Electrons at fillings 1/4, 4/11 and 4/5 of a Landau level that is 90% n = 1 and 10% n = 0, above a metal gate

Spin-polarized electrons on the infinite plane are confined to a Landau level that is 90% n = 1 and 10% n = 0, with ν particles per flux quantum. Lengths are in magnetic lengths ℓ, and energies in e²/ℓ. A metal plane at distance 4 gives each charge an opposite image. The pair potential is v(r) = 1/r − 1/√(r² + 64), with transform v̂(k) = 2π(1 − exp(−8k))/k. The level's form factor is F = 1 − (9/20)x, with x = k². We bound ε, the least interaction energy per particle less the uniform mean field, in this projected model.

Bounds are rounded outwards: lower ones and their terms down, and upper ones (the trial states' energies) up. Gaps and percentages come from the printed numbers.

The guiding centres Rⱼ have a structure factor s = ⟨|Σⱼ exp(ik·Rⱼ)|²⟩/N ≥ 0, averaged over angles and without the mean density's peak. Write x = k² and [f] = ∫s f exp(−x/2) dx. A particle has on average aₘ = 2ν − 2(−1)ᵐ + [Lₘ] ≥ 0 partners of relative angular momentum m, with Laguerre's Lₘ(x). The statistics make aₘ = 0 for even m. Pairs of holes can't be negative in number either, so aₘ ≥ 8 − 4/ν for odd m. With U = (1 − (9/20)x)² v̂/(4π), ε = ε₀ + [U]/2, where ε₀ = −½∫U exp(−x/2) dx = −0.383344, rounded down. Since s ≥ 0, any W ≤ U has [W] ≤ [U]. A certificate is a W whose moment the constraints bound from below. Interval arithmetic proves each inequality for all x > 0.

Those are the pair constraints. For three-fermion operators O, ⟨O†O + OO†⟩ ≥ 0 gives matrix conditions on the same unknowns. T2 is for a pair with odd m and a hole with angular momentum j about it, up to some m + j. Its diagonal is aₘ/4 + [ψ] ≥ 1, where ψ = 2(i!/(i + l)!) xˡ Lᵢ⁽ˡ⁾(x)² exp(−x/2), i = min(m, j) and l = |m − j|. T1 is for three particles, up to some total angular momentum, and starts with 3a₁ + a₃ ≥ 16 − 16/(3ν).

ν = 1/4. Use T2 for m = 1 and j = 2, with ψ = x(2 − x)² exp(−x/2).
W = 0.123L₀ + 0.041425L₁ + 0.076L₂ + 0.0064L₃ + 0.0281ψ = 0.246825 − 0.212625x + 0.0952x²/2 − 0.0064x³/6 + 0.0281ψ ≤ U

x | 0.5 | 1 | 2 | 4 | 7.1 | 10.9 | 15
U | 0.4232 | 0.1512 | 0.0035 | 0.1600 | 0.9041 | 2.309 | 4.268
W | 0.1769 | 0.0978 | 0.0034 | 0.1505 | 0.9040 | 2.307 | 4.207

So [W] = 0.33045 − 0.49365ν + 0.0344a₁ + 0.0064a₃ + 0.0281(a₁/4 + [ψ] − 1), and ε ≥ −0.38335 + 0.10351 = −0.27984.

ν = 4/11. Use T2 for m = 1 and j = 2, with ψ = x(2 − x)² exp(−x/2). The optimum with pair constraints alone violates it, with a₁/4 + [ψ] = 0.737.
W = 0.0981L₀ + 0.02365L₁ + 0.0723L₂ + 0.0062L₃ + 0.0202ψ = 0.20025 − 0.18685x + 0.0909x²/2 − 0.0062x³/6 + 0.0202ψ ≤ U

x | 0.5 | 1 | 2.5 | 4 | 6.5 | 10.1 | 15
U | 0.4232 | 0.1512 | 0.0049 | 0.1600 | 0.7267 | 1.977 | 4.268
W | 0.1358 | 0.0701 | 0.0047 | 0.1577 | 0.7253 | 1.971 | 4.165

So [W] ≥ 0.16393 + 0.0202(a₁/4 + [ψ] − 1) + 0.0062(3a₁ + a₃ − 4/3), and ε ≥ −0.38335 + 0.08196 = −0.30139.

ν = 4/5.
W = 0.173L₀ + 0.065L₁ + 0.1L₂ + 0.019L₃ = 0.357 − 0.322x + 0.157x²/2 − 0.019x³/6 ≤ U

x | 0.5 | 1 | 1.8 | 4 | 7.6 | 10 | 15
U | 0.4232 | 0.1512 | 0.0135 | 0.1600 | 1.062 | 1.937 | 4.268
W | 0.2152 | 0.1103 | 0.0133 | 0.1223 | 1.054 | 1.820 | 2.502

So [W] = 0.0588 + 0.065(a₁ − 3) + 0.019(a₃ − 3), and ε ≥ −0.38335 + 0.02940 = −0.35395.

Upper bounds come from Hartree–Fock states. Uniform occupation gives νε₀, and each density wave adds its direct energy less its exchange.

State | ν = 1/4 | ν = 4/11 | ν = 4/5
uniform occupation | −0.0958 | −0.1393 | −0.3066
stripes | −0.2186 (period 5) | −0.2523 (period 4.7) | −0.3371 (period 5.2)
triangular Wigner crystal | −0.2479 | −0.2659 | −0.3457 (of holes)
triangular crystal of 2-particle bubbles | −0.2045 | −0.2565 | −0.3294 (of holes)
triangular crystal of 3-particle bubbles | −0.1446 | −0.2259 | –

Optimized lower bounds follow, first from the pair constraints up to a given m, and last with one group of them left out.

Constraints | ν = 1/4 | ν = 4/11 | ν = 4/5 | Time
s ≥ 0 alone | −0.3834 | −0.3834 | −0.3834 | –
m ≤ 1 | −0.3834 | −0.3834 | −0.3834 | 0.03 s
m ≤ 3 | −0.2815 | −0.3076 | −0.3538 | 0.05 s
m ≤ 5 | −0.2761 | −0.3064 | −0.3509 | 0.05 s
m ≤ 7 | −0.2761 | −0.3064 | −0.3504 | 0.06 s
m ≤ 11 | −0.2757 | −0.3048 | −0.3504 | 0.08 s
m ≤ 15 | −0.2752 | −0.3043 | −0.3504 | 0.1 s
m ≤ 19 | −0.2751 | −0.3042 | −0.3503 | 0.2 s
pairs and T1 to 15 | −0.2751 | −0.3022 | −0.3503 | 0.3 s
pairs and T2 to 4 | −0.2751 | −0.3016 | −0.3503 | 0.2 s
pairs and T2 to 10 | −0.2733 | −0.2916 | −0.3502 | 0.6 s
pairs and T1 to 15 and T2 to 16 | −0.2694 | −0.2892 | −0.3498 | 1.4 s
m ≤ 19 without the statistics' zeros | −0.2757 | −0.3067 | −0.3504 | –
m ≤ 19 without aₘ ≥ 0 | −0.2905 | −0.3046 | −0.3503 | –
m ≤ 19 without hole pairs | – | – | −0.3586 | –

With gaps relative to the best trial state's gain over uniform occupation:
At ν = 1/4, −0.2694 ≤ ε ≤ −0.2479 (14%); T1 and T2 close 21% of the gap that pairs leave.
At ν = 4/11, −0.2892 ≤ ε ≤ −0.2659 (18%); T1 and T2 close 39% of the gap that pairs leave.
At ν = 4/5, −0.3498 ≤ ε ≤ −0.3457 (10%); T1 and T2 close 11% of the gap that pairs leave.

The first amplitudes at the relaxations' optima are uncertified, and 0 means under 0.0005.

m | 1 | 3 | 5 | 7
pseudopotential Vₘ | 0.325 | 0.200 | 0.125 | 0.0911
ν = 1/4: aₘ with pair constraints | 0 | 0 | 0.60 | 5.27
with T1 and T2 | 0 | 0 | 2.32 | 1.02
in the best trial state | 0.06 | 0.54 | 1.42 | 1.78
ν = 4/11: aₘ with pair constraints | 0.36 | 0 | 5.12 | 1.46
with T1 and T2 | 0.23 | 1.44 | 2.55 | 1.48
in the best trial state | 0.41 | 1.70 | 2.13 | 1.38
ν = 4/5: aₘ with pair constraints | 3.00 | 3.00 | 3.00 | 3.21
with T1 and T2 | 3.00 | 3.00 | 3.08 | 3.30
in the best trial state | 3.00 | 3.04 | 3.18 | 3.35